Exactly solvable pieces for the spin-1 Heisenberg model on the stacked J₁–J₂ square lattice, J = (1, 1, 1)

Spins 1 sit on the infinite stacked J₁–J₂ square lattice (identical layers directly above each other). Its 3D cell has one site (A), and A(1,0,0) is A shifted by (1,0,0) cells. Each cell's five bonds form three symmetry classes:
class 1, J₁ = 1: A–A(1,0,0), A–A(0,1,0) (in a layer, making sheets)
class 2, J₂ = 1: A–A(1,1,0), A–A(1,−1,0) (in a layer, making sheets)
class 3, J₃ = 1: A–A(0,0,1) (between layers, making chains)
H = Σ J Sᵢ·Sⱼ counts each bond once, with ħ = 1. Bound the ground-state energy per site, e.

Decimal bounds are rounded outwards (lower ones down, upper ones up). Gaps and percentages come from the printed numbers.

Let cₖ be the mean of ⟨S·S⟩ over class k. The classes have 2, 2 and 1 bonds per site, so e = 2c₁ + 2c₂ + c₃. An operator inequality on a small piece, averaged over its symmetry copies, constrains c₁, c₂ and c₃ in any state. Minimizing e under such constraints gives a lower bound. A piece's sites are numbered as listed, and a sum of spins shares its letter with its quantum number.

Single bonds allow −2 ≤ c₁, c₂, c₃ ≤ 1, so e ≥ −10, with the optimum c = (−2, −2, −2).

Stars.
(a) On the ten-arm star {A, A(1,0,0), A(−1,0,0), A(0,1,0), A(0,−1,0), A(0,0,1), A(0,0,−1), A(1,1,0), A(1,−1,0), A(−1,1,0), A(−1,−1,0)}, K = S₂+…+S₁₁ and T = S₁+K give S₁·K = (1/2)T(T+1) − (1/2)K(K+1) − 1, with minimum −11 at (K, T) = (10, 9) (next −10 at (9, 8), then −9 at (8, 7)). Its bonds 1–2, 1–3, 1–4, 1–5 (class 1), 1–8, 1–9, 1–10, 1–11 (class 2) and 1–6, 1–7 (class 3) give 4c₁ + 4c₂ + 2c₃ ≥ −11, which the last optimum's −20 violates.
By (a), e = (1/2)(4c₁ + 4c₂ + 2c₃) ≥ −11/2, now at c = (−1, −5/4, −1).

Simplices.
(b) On the tetrahedron {A, A(1,0,0), A(0,−1,0), A(1,−1,0)}, T = S₁+S₂+S₃+S₄ gives S₁·S₂ + S₁·S₃ + S₁·S₄ + S₂·S₃ + S₂·S₄ + S₃·S₄ = (1/2)T(T+1) − 4, with minimum −4 at T = 0 (next −3 at 1, then −1 at 2). Its bonds 1–2, 1–3, 2–4, 3–4 (class 1) and 1–4, 2–3 (class 2) give 4c₁ + 2c₂ ≥ −4, which the last optimum's −13/2 violates.
The new optimum also rests on pieces of an earlier kind.
(c) On the two-arm star {A, A(0,0,1), A(0,0,−1)}, K = S₂+S₃ and T = S₁+K give S₁·K = (1/2)T(T+1) − (1/2)K(K+1) − 1, with minimum −3 at (K, T) = (2, 1) (next −2 at (1, 0), then −1 at (1, 1) and (2, 2)). Its two bonds of class 3 give 2c₃ ≥ −3, which the last optimum's −2 satisfies.
(d) On the six-arm star {A, A(0,0,1), A(0,0,−1), A(1,1,0), A(1,−1,0), A(−1,1,0), A(−1,−1,0)}, K = S₂+…+S₇ and T = S₁+K give S₁·K = (1/2)T(T+1) − (1/2)K(K+1) − 1, with minimum −7 at (K, T) = (6, 5) (next −6 at (5, 4), then −5 at (4, 3)). Its bonds 1–4, 1–5, 1–6, 1–7 (class 2) and 1–2, 1–3 (class 3) give 4c₂ + 2c₃ ≥ −7, which the last optimum's −7 just meets.
By (c), (d) and (b), e = (1/4)(2c₃) + (1/4)(4c₂ + 2c₃) + (1/2)(4c₁ + 2c₂) ≥ −3/4 − 7/4 − 2 = −9/2, now at c = (−1/2, −1, −3/2).

Complete multipartite pieces gain nothing, as c = (−1/2, −1, −3/2) still satisfies all 6 inequalities kept for these pieces, which aren't listed here.

Pieces with weighted inner bonds.
(e) On the 5-site piece {A, A(0,0,1), A(1,0,0), A(0,1,0), A(1,1,0)}, K = S₃+S₄+S₅, L = S₂+K and T = S₁+L give 2S₁·L + S₃·S₄ + S₃·S₅ + S₄·S₅ = T(T+1) − L(L+1) + (1/2)K(K+1) − 5, with minimum −8 at (K, L, T) = (1, 2, 1) and (2, 3, 2) (next −7 at (0, 1, 0) and (3, 4, 3)). Its bonds 1–3, 1–4, 3–5, 4–5 (class 1), 1–5, 3–4 (class 2) and 1–2 (class 3), counted with their weights, give 6c₁ + 3c₂ + 2c₃ ≥ −8, which the last optimum's −9 violates.
(f) On the 6-site piece {A, A(1,0,0), A(0,1,0), A(1,1,0), A(0,−1,0), A(1,−1,0)}, K = S₁+S₂, L = S₃+S₄, M = S₅+S₆, N = L+M and T = K+N give 5K·N + 6S₅·S₆ + 6S₃·S₄ + 6S₁·S₂ = (5/2)T(T+1) − (5/2)N(N+1) + 3M(M+1) + 3L(L+1) + (1/2)K(K+1) − 36, with minimum −36 at (K, L, M, N, T) = (0, 0, 0, 0, 0) and (2, 1, 1, 2, 0) (next −34 at (1, 0, 1, 1, 0) and (2, 1, 2, 3, 1)), up to swapping like groups of sites. Its seven class-1 and four class-2 bonds, counted with their weights, give 38c₁ + 20c₂ ≥ −36, which the last optimum's −39 violates.
By (d), (e) and (f), e = (39/158)(4c₂ + 2c₃) + (20/79)(6c₁ + 3c₂ + 2c₃) + (1/79)(38c₁ + 20c₂) ≥ −273/158 − 160/79 − 36/79 = −665/158, now at c = (−28/79, −89/79, −197/158).

Trial states give upper bounds.
Put A up, reversing with each step along the second or third axis. Then 1 of 2, 2 of 2 and 1 of 1 bonds are antiparallel, so c = (0, −1, −1) and e ≤ −3.
On each antiparallel bond, with i up and j down, now apply exp(−2iθ SˣᵢSʸⱼ), and write s = sin θ, u = cos θ. These gates commute, and a partner of spin S shortens a site's mean spin by u^(2S). Summing 2S over a site's partners gives m = 16. With g = uᵐ⁻¹, a gated bond's ⟨S·S⟩ is multiplied by gᵢgⱼ + s(gᵢ + gⱼ), and any other's by u^(2S) for each partner that its ends don't share:
  c₁ = (1/2)u¹⁶ − (1/2)u³⁰ − su¹⁵
  c₂ = −u³⁰ − 2su¹⁵
  c₃ = −u³⁰ − 2su¹⁵
At s = 0.07, c ≈ (−0.0512, −1.0639, −1.0639) and e ≤ −3.2941.

Each row keeps the pieces above it, except in the last column. Gaps run from the exact fractions above to the −3.2941 of the gated state, relative to its magnitude.
pieces added | inequalities kept for these pieces (the strongest for each left side) | e ≥ | gap | e ≥ from these and single bonds
single bonds | 6 | −10.0000 | 204% | −10.0000
stars | 21 | −5.5000 | 67% | −5.5000
simplices | 1 | −4.5000 | 37% | −6.0000
complete multipartite pieces | 6 | −4.5000 | 37% | −6.7500
pieces with weighted inner bonds | 110 | −4.2089 | 28% | −4.4079
The last column also rests on:
  2c₁ + 2c₃ ≥ −6, from equal weights on the square {A, A(1,0,1), A(1,0,0), A(0,0,1)} (opposite corners first)
  2c₂ + 2c₃ ≥ −6, from equal weights on the square {A, A(1,1,1), A(0,0,1), A(1,1,0)} (opposite corners first)
  4c₁ + 4c₂ ≥ −10, from equal weights on the complete bipartite graph of 2 + 4 sites {A, A(1,0,0), A(0,1,0), A(0,−1,0), A(1,1,0), A(1,−1,0)}
  5c₁ + 6c₂ + 3c₃ ≥ −13, from weights 3 (1–2, 1–3, 1–4, 1–5) and 1 (3–4, 3–5) on the 5-site piece {A, A(0,0,1), A(1,0,0), A(1,1,0), A(1,−1,0)}
  4c₁ + 8c₂ ≥ −11, from weights 1 (1–2, 1–3, 1–4, 1–5, 1–6, 1–7, 1–8, 1–9, 6–8, 6–9, 7–8, 7–9) on the 9-site piece {A, A(1,1,0), A(1,−1,0), A(−1,1,0), A(−1,−1,0), A(1,0,0), A(−1,0,0), A(0,1,0), A(0,−1,0)}
  for simplices, e = c₂ + c₃ + (1/2)(4c₁ + 2c₂) ≥ −2 − 2 − 2 = −6
  for complete multipartite pieces, e = (1/4)(2c₁ + 2c₃) + (1/4)(2c₂ + 2c₃) + (3/8)(4c₁ + 4c₂) ≥ −3/2 − 3/2 − 15/4 = −27/4
  for pieces with weighted inner bonds, e = (2/19)(6c₁ + 3c₂ + 2c₃) + (5/19)(5c₁ + 6c₂ + 3c₃) + (1/76)(4c₁ + 8c₂) ≥ −16/19 − 65/19 − 11/76 = −335/76
Of the inequalities kept in all rows together, 127 aren't printed above, as no bound in the table needs them.

So −4.2089 ≤ e ≤ −3.2941. The gated state leaves slack 0.6166 in (d), 2.3733 in (e) and 12.7764 in (f). Multiplied by 39/158, 20/79 and 1/79, that is 16.6%, 65.7% and 17.7% of the gap of 0.9148. With e ≤ −3.2941, single bonds and the lettered inequalities force −0.824 ≤ c₁ ≤ 0.103; −1.996 ≤ c₂ ≤ −0.127; −1.500 ≤ c₃ ≤ 0.492.

Varying J₃ alone also uses:
  7c₁ + 4c₂ ≥ −7, from weights 1 (1–2, 1–3, 1–4, 1–5, 1–6, 2–3, 2–4, 2–5, 2–6, 3–4, 5–6) on the 6-site piece {A, A(1,0,0), A(0,1,0), A(1,1,0), A(0,−1,0), A(1,−1,0)}
  8c₁ + 12c₂ ≥ −17, from weights 2 (1–2, 1–3, 1–4, 1–5, 1–6, 1–7, 1–8, 1–9) and 1 (6–8, 6–9, 7–8, 7–9) on the 9-site piece {A, A(1,1,0), A(1,−1,0), A(−1,1,0), A(−1,−1,0), A(1,0,0), A(−1,0,0), A(0,1,0), A(0,−1,0)}
The bound is then a broken line:
J₃ | optimal c | e ≥
0 to 3/7 | (−4/13, −63/52, −14/13) | −79/26 − (14/13)J₃
3/7 to 9/19 | (−1/3, −7/6, −7/6) | −3 − (7/6)J₃
9/19 to 7/6 | (−28/79, −89/79, −197/158) | −234/79 − (197/158)J₃
7/6 to 2 | (−1/3, −1, −3/2) | −8/3 − (3/2)J₃